A one-dimensional complex A₂BC with contact forces

The real line holds two bosons A of mass 1 and charge −1, one particle B of mass 4 and charge −1 and one particle C of mass 4 and charge 6. H = Σpᵢ²/2mᵢ + Σgᵢⱼδ(xᵢ − xⱼ) over six pairs (ħ = 1), with the charges' products g(AA) = 1, g(AB) = 1, g(AC) = −6 and g(BC) = −6. Is A₂BC stable, and where is the bottom E of its spectrum?

Decimal bounds, including those on the margin of stability, are rounded outwards (lower ones down, upper ones up). Percentages come from the printed bounds.

A pair of reduced mass μ has the cusp exp(−κ|x|), with κ = −μg: κ(AA) = −1 × 1/2 = −1/2, κ(AB) = −1 × 4/5 = −4/5, κ(AC) = 6 × 4/5 = 24/5 and κ(BC) = 6 × 2 = 12. So AC is bound at −½ × 24/5 × 6 = −72/5 and BC is bound at −½ × 12 × 6 = −36.

Hall–Post: the internal kinetic energy is the sum of the pairs' relative ones with weights (mᵢ + mⱼ)/10, and each weight divides that pair's energy. Dropping the AA and AB repulsion leaves E ≥ −2 × (72/5)/(1/2) − 36/(4/5) = −513/5 = −102.6000.

Barta: E is at least the least Hψ/ψ of any positive ψ. The product ψ of the six cusps cancels every δ, and decays in each gap at the rate a = Σκ of the pairs spanning it. With vᵢ = −∂ᵢ ln ψ/mᵢ, the six orderings up to reflection have
ordering | a | v | Hψ/ψ = −Σ½mv² | probability, rounded to sum to 1
AABC | 7/2, 8, 108/5 | −7/2, −9/2, −17/5, 27/5 | −49/8 − 81/8 − 578/25 − 1458/25 = −9769/100 | 0.1246
AACB | 7/2, 8, 52/5 | −7/2, −9/2, −3/5, 13/5 | −49/8 − 81/8 − 18/25 − 338/25 = −3049/100 | 0.2588
ABAC | 7/2, 31/2, 108/5 | −7/2, −3, −61/10, 27/5 | −49/8 − 18 − 3721/200 − 1458/25 = −2021/20 | 0.0643
ABCA | 7/2, 31/2, 7/2 | −7/2, −3, 3, 7/2 | −49/8 − 18 − 18 − 49/8 = −193/4 | 0.3970
ACAB | 7/2, 31/2, 52/5 | −7/2, −3, 51/10, 13/5 | −49/8 − 18 − 2601/200 − 338/25 = −1013/20 | 0.1336
BAAC | 52/5, 31/2, 108/5 | −13/5, −51/10, −61/10, 27/5 | −338/25 − 2601/200 − 3721/200 − 1458/25 = −2069/20 | 0.0217
The least value, in BAAC, proves E ≥ −2069/20 = −103.4500. The probabilities go as 1/Πa, and averaging with their unrounded values gives E ≤ −54.7263.

The v need not be a gradient. Squaring ∂ᵢ + mᵢvᵢ proves E ≥ −max Σ½mv² whenever the separation speeds of two neighbours, before and after their exchange, add up to at least −2g: −2 for AA, −2 for AB, 12 for AC and 12 for BC. The optimum rounds to this, with v reversed and negated in mirror images.
ordering | v | Σ½mv²
AABC | −2.78, −3.78, −2.52, 4.17 | 58.487
AACB | −4.4, −5.4, −1.43, 3.88 | 58.4586
ABAC | −2.5, −2.07, −5.33, 4.04 | 58.54245
ABCA | −3.88, −3.19, 2.81, 5.44 | 58.4684
ACAB | −5.58, −2.65, 5.38, 2.69 | 58.5576
BAAC | −1.67, −4.1, −5.1, 3.97 | 58.5096
In ABCA, for instance, AB has 0.69 − 2.69 = −2 with BACA, BC has 6 + 6 = 12 with ACBA and CA has 2.63 + 9.37 = 12 with ABAC. Hence E ≥ −58.5576.

For an upper bound, let the rate in a gap depend freely on the two groups that it separates: a = 4.2 for A–ABC, 12.3 for B–A₂C, 19.4 for C–A₂B, 8.7 for A₂–BC and 15.9 for AB–AC.
ordering | probability, rounded to sum to 1 | v | Σ½mv² | contacts Σga
AABC | 0.1492 | −4.2, −4.5, −2.675, 4.85 | 80.30 | 4.2 + 8.7 − 116.4 = −103.5
AACB | 0.2354 | −4.2, −4.5, −0.9, 3.075 | 39.48 | 4.2 − 52.2 − 73.8 = −121.8
ABAC | 0.0816 | −4.2, −2.925, −3.5, 4.85 | 79.10 | 4.2 + 15.9 − 116.4 = −96.3
ABCA | 0.3771 | −4.2, −2.925, 2.925, 4.2 | 51.86 | 4.2 − 95.4 − 25.2 = −116.4
ACAB | 0.1288 | −4.2, −2.925, 3.6, 3.075 | 51.32 | −25.2 − 95.4 + 12.3 = −108.3
BAAC | 0.0279 | −3.075, −3.6, −3.5, 4.85 | 78.56 | 12.3 + 15.9 − 116.4 = −88.2
The unrounded entries give E ≤ −56.1859, and sums of 3, 8 and 24 such functions, with identical particles told apart and then symmetrized, give −56.4594, −56.9197 and −57.0300 (0.68 s).

Against E ≤ −57.0300, relative gaps are 80% for Hall–Post, 81% for Barta and 2.6% for the unrounded v, whose bound is −58.4909 (8 ms). Dropping the AA repulsion lowers that to −60.529. Dropping the AB repulsion lowers that to −64.746. Uncertified, the optimum's multipliers (and the trial state) give probability 0.336 (0.366) to ABCA, 0.200 (0.222) to AACB and 0.186 (0.167) to AABC, the trial state's three likeliest orderings, while ⟨δ⟩ is 1.86 (2.02) for AA, 2.82 (3.11) for AB, 4.47 (4.29) for AC and 11.81 (11.82) for BC.

The same bound on the fragments gives thresholds of at least −48.2293 for A + ABC, −36 for A₂ + BC, at least −26.8577 for B + A₂C, −72/5 for AB + AC and 0 for C + A₂B. So A₂BC is stable, by at least 8.8007, or about 15% of |E|.